The form factor and mean inverse radius of a donor with a central-cell attraction, for l = 1

One particle moves in the 3D continuum with H = −½∇² + V, where V = −1/r − exp(−r/2)/(4r). Its lowest state with angular momentum l = 1 is ψ, with energy E₀. Enclose the form factor F = ⟨sin(qr)/(qr)⟩ at q = 1/3 and the mean inverse radius ⟨1/r⟩, using trial functions that are r exp(−κr) times a polynomial of n terms. Bounds are rounded outwards. Widths are taken from the printed bounds; other table entries, intermediate steps and diagnostics use unrounded values.

The bound τ is rounded up, except where it multiplies another number. The table's energies E are rounded up too.

The exponential is at most 1, so V ≥ −5/(4r), and the second l = 1 level is at least that Coulomb problem's, β = −25/288.

Take the radial trial function φ = (1 + r/50)g, with g = r exp(−3r/5). Averages over the density g²r² are [rᵏ exp(−μr)] = (324/3125)(k + 4)!/(6/5 + μ)^(k + 5). Hφ = hg, with h = 4/(25r) − 41/250 − 9r/2500 + (−1/(4r) − 1/200) exp(−r/2). The squared norm is 1 + 1/6 + 1/120 = 47/40, while [(1 + r/50)h] ≈ 6/125 − 201/1250 − 43/1500 − 3/2000 − 0.01862047 − 0.001752515 − 5.154454×10⁻⁵ ≈ −0.163391 and [h²] ≈ 0.0227800. So E ≈ −0.13906, which before rounding leaves the variance σ² ≈ 5.0551×10⁻⁵. By Temple and Eckart, φ's angle to ψ has tan θ ≤ τ = σ/(β − E) = 0.0071099/0.052251 ≈ 0.1361.

Expanding ⟨ψ|A|φ⟩ about either state shows that their means differ by at most τ(Δ + Δ_ψ), where Δ and Δ_ψ are the standard deviations of A in φ and ψ. For A = sin(r/3)/(r/3), φ has ⟨A⟩ ≈ 0.6696 and ⟨A²⟩ ≈ 0.50437, so Δ = 0.2366. The gap limits ψ's spread: Aψ's excited part has the energy ½⟨A′²⟩, so Δ_ψ² ≤ ⟨A′²⟩/(2(β − E)) ≤ 0.5156², as |A′| ≤ 1/6. So ⟨A⟩ ≤ 0.6696 + 0.1361×(0.2366 + 0.5156) ≈ 0.7720, and likewise ⟨A⟩ ≥ 0.567.

For A = 1/r, φ has ⟨A⟩ = 41/141 ≈ 0.2908 and ⟨A²⟩ = 662/5875, so Δ = 0.1677. For l = 1, the kinetic energy T obeys T/2 − 5/(4r) ≥ −25/64, so T ≤ 2(H + 25/64), and Hardy's 1/r² ≤ 8T/9 gives Δ_ψ² ≤ 0.4472 − ⟨A⟩² ≤ 0.6233², with the lower bound found next. So ⟨A⟩ ≤ 0.2908 + 0.1361×(0.1677 + 0.6233) ≈ 0.3985. From below, A ≥ 0 is enough (Weinhold): ⟨A⟩ ≥ ⟨ψ|A|φ⟩²/0.2908 ≥ (0.2908 − 0.1361×0.1677)²/(0.2908(1 + τ²)) ≈ 0.2424.

Each row takes the round κ with the least τ, in a range set by a numerical estimate of ⟨r⟩, with round coefficients up to n = 2 and Ritz vectors beyond, all evaluated in exact rationals. The times leave out the search:
n | κ | ms | E | σ | τ | F in φ | in ψ | ⟨1/r⟩ in φ | in ψ
1 | 3/5 | 0.3 | −0.138620 | 0.00918 | 0.178 | 0.6855 | [0.553, 0.818] | 0.3000 | [0.234, 0.442]
2 | 3/5 | 1 | −0.139056 | 0.00711 | 0.137 | 0.6696 | [0.567, 0.772] | 0.2908 | [0.242, 0.399]
3 | 5/8 | 2 | −0.139287 | 0.00129 | 0.0246 | 0.6469 | [0.628, 0.666] | 0.2820 | [0.273, 0.302]
4 | 5/8 | 3 | −0.139287 | 0.00103 | 0.0197 | 0.6470 | [0.631, 0.663] | 0.2821 | [0.275, 0.298]
6 | 2/3 | 5 | −0.139287 | 0.000103 | 0.00197 | 0.6470 | [0.6455, 0.6486] | 0.2821 | [0.2814, 0.2836]
8 | 3/4 | 8 | −0.139287 | 1.54×10⁻⁵ | 0.000294 | 0.64703 | [0.64680, 0.64726] | 0.28206 | [0.28196, 0.28230]
12 | 3/4 | 16 | −0.139287 | 1.60×10⁻⁷ | 3.05×10⁻⁶ | 0.6470312 | [0.6470288, 0.6470336] | 0.2820641 | [0.2820630, 0.2820665]

The last intervals are 0.00074% and 0.0012% of their middles wide. Finite differences (uncertified) give F = 0.6470 and ⟨1/r⟩ = 0.2821, and the rest of the spectrum from −0.059, so β keeps 65% of the gap. The worked φ's true tan θ is 0.049, against 0.14. For F, the true Δ_ψ is 0.253, against the last row's bound of 0.515.